Electrons at fillings 1/6, 3/10 and 1/2 of a Landau level that is 90% n = 1 and 10% n = 0, with softened Coulomb repulsion

Spin-polarized electrons on the infinite plane are confined to a Landau level that is 90% n = 1 and 10% n = 0, with ν particles per flux quantum. Lengths are in magnetic lengths ℓ, and energies in e²/ℓ. The Coulomb law is softened over a length 1. The pair potential is v(r) = 1/√(r² + 1), with transform v̂(k) = 2π exp(−k)/k. The level's form factor is F = 1 − (9/20)x, with x = k². We bound ε, the least interaction energy per particle less the uniform mean field, in this projected model.

Bounds are rounded outwards: lower ones and their terms down, and upper ones (the trial states' energies) up. Gaps and percentages come from the printed numbers.

The guiding centres Rⱼ have a structure factor s = ⟨|Σⱼ exp(ik·Rⱼ)|²⟩/N ≥ 0, averaged over angles and without the mean density's peak. Write x = k² and [f] = ∫s f exp(−x/2) dx. A particle has on average aₘ = 2ν − 2(−1)ᵐ + [Lₘ] ≥ 0 partners of relative angular momentum m, with Laguerre's Lₘ(x). The statistics make aₘ = 0 for even m. With U = (1 − (9/20)x)² v̂/(4π), ε = ε₀ + [U]/2, where ε₀ = −½∫U exp(−x/2) dx = −0.24411, rounded down. Since s ≥ 0, any W ≤ U has [W] ≤ [U]. A certificate is a W whose moment the constraints bound from below. Interval arithmetic proves each inequality for all x > 0.

Those are the pair constraints. For three-fermion operators O, ⟨O†O + OO†⟩ ≥ 0 gives matrix conditions on the same unknowns. T2 is for a pair with odd m and a hole with angular momentum j about it, up to some m + j. Its diagonal is aₘ/4 + [ψ] ≥ 1, where ψ = 2(i!/(i + l)!) xˡ Lᵢ⁽ˡ⁾(x)² exp(−x/2), i = min(m, j) and l = |m − j|. T1 is for three particles, up to some total angular momentum, and starts with 3a₁ + a₃ ≥ 16 − 16/(3ν).

ν = 1/6.
W = 0.0862L₀ + 0.0529L₁ + 0.0368L₂ + 0.0197L₃ + 0.0081L₄ + 0.0028L₅ = 0.2065 − 0.232x + 0.1725x²/2 − 0.0801x³/6 + 0.0221x⁴/24 − 0.0028x⁵/120 ≤ U

x | 0.5 | 1 | 1.4 | 2 | 5.3 | 7 | 13.3
U | 0.2094 | 0.0556 | 0.0177 | 0.0009 | 0.0417 | 0.0620 | 0.0888
W | 0.1105 | 0.0483 | 0.0175 | −0.0053 | 0.0412 | 0.0485 | 0.0725

So [W] = 0.1114 − 0.413ν + 0.0529a₁ + 0.0197a₃ + 0.0028a₅, and ε ≥ −0.24411 + 0.02128 = −0.22283.

ν = 3/10. Use T2 for m = 1 and j = 2, with ψ = x(2 − x)² exp(−x/2). The optimum with pair constraints alone violates it, with a₁/4 + [ψ] = 0.909.
W = 0.00729L₀ + 0.0044325L₁ + 0.00225L₂ − 0.00014L₄ + 0.00001L₅ + 0.01025ψ = 0.0138425 − 0.0084225x + 0.00151x²/2 + 0.00046x³/6 − 0.00009x⁴/24 − 0.00001x⁵/120 + 0.01025ψ ≤ U

x | 0.5 | 1 | 2.2 | 4 | 6.8 | 13
U | 0.2094 | 0.0556 | 8×10⁻⁶ | 0.0217 | 0.0600 | 0.0886
W | 0.0188 | 0.0125 | −8×10⁻⁶ | 0.0183 | 0.0600 | 0.0866

So [W] = 0.020165 − 0.027685ν + 0.00187a₁ + 0.00001a₅ + 0.01025(a₁/4 + [ψ] − 1), and ε ≥ −0.24411 + 0.00592 = −0.23819.

ν = 1/2. Use T2 for m = 1 and j = 2, with ψ = x(2 − x)² exp(−x/2). The optimum with pair constraints alone violates it, with a₁/4 + [ψ] = 0.716.
W = 0.0147L₀ + 0.007375L₁ + 0.006L₂ + 0.002L₃ + 0.0055ψ = 0.030075 − 0.025375x + 0.012x²/2 − 0.002x³/6 + 0.0055ψ ≤ U

x | 0.5 | 1 | 2.1 | 4 | 7.5 | 10 | 15
U | 0.2094 | 0.0556 | 0.0002 | 0.0217 | 0.0666 | 0.0820 | 0.0888
W | 0.0237 | 0.0137 | 0.0002 | 0.0152 | 0.0660 | 0.0667 | −0.1178

So [W] ≥ 0.00874 + 0.0055(a₁/4 + [ψ] − 1) + 0.002(3a₁ + a₃ − 16/3), and ε ≥ −0.24411 + 0.00437 = −0.23974.

Upper bounds come from Hartree–Fock states. Uniform occupation gives νε₀, and each density wave adds its direct energy less its exchange.

State | ν = 1/6 | ν = 3/10 | ν = 1/2
uniform occupation | −0.0406 | −0.0732 | −0.1220
stripes | −0.1781 (period 5.9) | −0.2018 (period 5.2) | −0.2174 (period 5)
triangular Wigner crystal | −0.2077 | −0.2180 | −0.2195
triangular crystal of 2-particle bubbles | −0.1595 | −0.2072 | −0.2219
triangular crystal of 3-particle bubbles | – | −0.1806 | −0.2182

Optimized lower bounds follow, first from the pair constraints up to a given m, and last with one group of them left out.

Constraints | ν = 1/6 | ν = 3/10 | ν = 1/2 | Time
s ≥ 0 alone | −0.2442 | −0.2442 | −0.2442 | –
m ≤ 1 | −0.2442 | −0.2442 | −0.2442 | 0.03 s
m ≤ 3 | −0.2312 | −0.2395 | −0.2418 | 0.04 s
m ≤ 5 | −0.2226 | −0.2392 | −0.2415 | 0.05 s
m ≤ 7 | −0.2197 | −0.2389 | −0.2415 | 0.06 s
m ≤ 11 | −0.2191 | −0.2387 | −0.2412 | 0.07 s
m ≤ 15 | −0.2191 | −0.2386 | −0.2411 | 0.09 s
m ≤ 19 | −0.2189 | −0.2386 | −0.2411 | 0.1 s
pairs and T1 to 15 | −0.2189 | −0.2386 | −0.2381 | 0.3 s
pairs and T2 to 4 | −0.2189 | −0.2381 | −0.2399 | 0.2 s
pairs and T2 to 10 | −0.2188 | −0.2351 | −0.2379 | 0.4 s
pairs and T1 to 15 and T2 to 16 | −0.2186 | −0.2329 | −0.2361 | 1.6 s
m ≤ 19 without the statistics' zeros | −0.2190 | −0.2389 | −0.2417 | –
m ≤ 19 without aₘ ≥ 0 | −0.2391 | −0.2399 | −0.2411 | –

With gaps relative to the best trial state's gain over uniform occupation:
At ν = 1/6, −0.2186 ≤ ε ≤ −0.2077 (6.5%); T1 and T2 close 2.7% of the gap that pairs leave.
At ν = 3/10, −0.2329 ≤ ε ≤ −0.2180 (10%); T1 and T2 close 28% of the gap that pairs leave.
At ν = 1/2, −0.2361 ≤ ε ≤ −0.2219 (14%); T1 and T2 close 26% of the gap that pairs leave.

The first amplitudes at the relaxations' optima are uncertified, and 0 means under 0.0005.

m | 1 | 3 | 5 | 7
pseudopotential Vₘ | 0.363 | 0.277 | 0.221 | 0.188
ν = 1/6: aₘ with pair constraints | 0 | 0 | 0 | 0
with T1 and T2 | 0 | 0 | 0 | 0
in the best trial state | 0.002 | 0.05 | 0.29 | 0.81
ν = 3/10: aₘ with pair constraints | 0 | 0 | 3.73 | 2.56
with T1 and T2 | 0 | 0.95 | 2.13 | 0.96
in the best trial state | 0.17 | 1.05 | 1.92 | 1.68
ν = 1/2: aₘ with pair constraints | 1.32 | 0.36 | 5.10 | 1.82
with T1 and T2 | 1.19 | 1.76 | 2.55 | 1.66
in the best trial state | 1.45 | 1.64 | 2.28 | 2.47